Temple's bound by hand for the lowest Pᵉ level of charges −1, −1, +2 with masses 3, 2, ∞

Particles 1, 2 and 3 have charges −1, −1, +2 and masses 3, 2, ∞, and move in continuous space. With ħ = 1,
H = p₁²/6 + p₂²/4 − 2/r₁ − 2/r₂ + 1/r₁₂,
where r₁ and r₂ are measured from particle 3.
The Pᵉ sector has L = 1 and even parity. It has no s orbitals, so its continuum starts at E∞ = −1.5, the 2p energy of the pair (1, 3). Enclose its lowest level E₁ with a single exponential, relative to the binding energy B = E∞ − E₁.

Bounds are rounded outwards (lower ones down, upper ones up). Gaps and the final percentages come from the printed numbers.

The next level. Removing the positive term 1/r₁₂ lowers the first levels to −2.5 (2p2p), −35/18 (2p3p), −1.75 (2p4p) and −5/3 (3p2p). On 2p2p, 2p3p and 2p4p, r₁₂ has the matrix D ≈ [1.52957, −0.385264, −0.154225; −0.385264, 3.25867, −0.904009; −0.154225, −0.904009, 5.82743], and by Cauchy–Schwarz 1/r₁₂ is at least the operator that is D⁻¹ on them and 0 elsewhere (Bazley's projection). Adding D⁻¹ to their energies gives [−1.82056, 0.08915, 0.03181; 0.08915, −1.61207, 0.05392; 0.03181, 0.05392, −1.56919], with eigenvalues −1.8539, −1.6357 and −1.5122. 3p2p and the higher states stay put, so, rounding down, E₂ ≥ −1.667. With no level in between, (H − E₁)(H + 1.667) ≥ 0, which is Temple's E₁ ≥ ⟨H⟩ − σ²/(−1.667 − ⟨H⟩) for a state with ⟨H⟩ < −1.667 and variance σ².

An uncorrelated function. Take φ = A exp(−3r₁ − 0.7r₂), with wⱼ = xⱼ + iyⱼ, A = w₁z₂ − z₁w₂ and θᵢ the angle at particle i:
Hφ/φ = −1.6225 − 1.3/r₂ + 1/r₁₂.
Here ⟨1/r₂⟩ = 0.35 and ⟨1/r₁₂⟩ ≈ 0.33399, so ⟨H⟩ ≈ −1.62250 − 0.45500 + 0.33399 = −1.74351, which rounds up to −1.7435. Also ⟨1/r₁₂²⟩ ≈ 0.14462, ⟨1/r₂²⟩ = 49/300 and ⟨1/(r₂r₁₂)⟩ ≈ 0.14868. The covariances of 1/r₂ and 1/r₁₂ are
[0.04083, 0.03178; 0.03178, 0.03307].
Weighted by the coefficients in Hφ/φ, the diagonal gives 0.06900 + 0.03307 and the cross terms −0.08263, so σ² ≈ 0.01944. Subtracting 0.01944/0.0765 gives −1.9977 ≤ E₁ ≤ −1.7435.

A correlated function. Take φ = A exp(−3r₁ − 1.7r₂ + 0.3r₁₂):
Hφ/φ = −2.26 − 0.3/r₂ + 0.5/r₁₂ + 0.3 cos θ₁ + 0.255 cos θ₂.
Here ⟨1/r₂⟩ ≈ 0.721292, ⟨1/r₁₂⟩ ≈ 0.579347, ⟨cos θ₁⟩ ≈ 0.486232 and ⟨cos θ₂⟩ ≈ 0.858056, so ⟨H⟩ ≈ −2.260000 − 0.216388 + 0.289674 + 0.145870 + 0.218804 = −1.82204, which rounds up to −1.8220. The covariances of 1/r₂, 1/r₁₂, cos θ₁ and cos θ₂ are
[0.1827, 0.08225, 0.05483, −0.04646; 0.08225, 0.08292, −0.01448, −0.02555; 0.05483, −0.01448, 0.1487, −0.01704; −0.04646, −0.02555, −0.01704, 0.03525].
Weighted by the coefficients in Hφ/φ, the diagonal gives 0.016443 + 0.020730 + 0.013383 + 0.002292 and the cross terms −0.040902, so σ² ≈ 0.01195. Subtracting 0.01195/0.155 gives −1.8991 ≤ E₁ ≤ −1.8220.

For scale, a separate calculation with 126 Hylleraas terms gives −1.8287282 ≤ E₁ ≤ −1.8287232, whose upper end gives B ≈ 0.329. These are several choices of exp(−αr₁ − βr₂ + γr₁₂), some tuned on a coarse grid:
choice | α, β, γ | E₁ ≤ | σ² | E₁ ≥ | gap/B
hydrogenic | 3, 2, 0 | −1.7214 | 0.1487 | −4.46 | 8.3
tuned for ⟨H⟩ at γ = 0 | 2.9, 1.3, 0 | −1.8106 | 0.0450 | −2.124 | 0.95
tuned for Temple at γ = 0 | 3, 0.7, 0 | −1.7435 | 0.01944 | −1.9977 | 0.77
tuned for ⟨H⟩ | 2.9, 1.6, 0.25 | −1.8230 | 0.0146 | −1.9166 | 0.28
tuned for Temple | 3, 1.7, 0.3 | −1.8220 | 0.01195 | −1.8991 | 0.23
exact cusps | 3, 2, 0.6 | −1.7973 | 0.0478 | −2.165 | 1.1

One more term, ψ = (1 + t f) A exp(−3r₁ − 1.7r₂ + 0.3r₁₂), with t chosen for the lower bound:
f | t | E₁ ≤ | σ² | E₁ ≥ | gap/B
r₁₂² | −0.012 | −1.8206 | 0.01097 | −1.8921 | 0.22
r₁r₂ cos θ₃ | 0.05 | −1.8238 | 0.00891 | −1.8807 | 0.17
(r₁ − r₂)² | 0.016 | −1.8234 | 0.0110 | −1.8938 | 0.21
r₂² | 0.026 | −1.8232 | 0.01143 | −1.8964 | 0.22
The table leaves out f = r₁₂, r₁r₂, r₁, r₂ and (r₁₂ − r₂), each of which removes under 3% of the lower bound's error. For f = r₁r₂ cos θ₃, in Lehmann's form, E₁ ≥ −1.667 + ‖(H + 1.667)ψ‖²/⟨ψ|H + 1.667|ψ⟩ ≈ −1.667 − (0.03598 − 0.1087t + 0.9939t²)/(0.1550 + 0.02910t − 0.7508t²), which at t = 0.05 is at least −1.8807.

Measured from −1.8287232, that function's upper bound is 1.5% of B higher and its lower bound 16% lower, against 200% without repulsion. Bazley's small matrix itself gives E₁ ≥ −1.854, which is 7.7% lower, and so beats every Temple bound from these one- and two-term functions.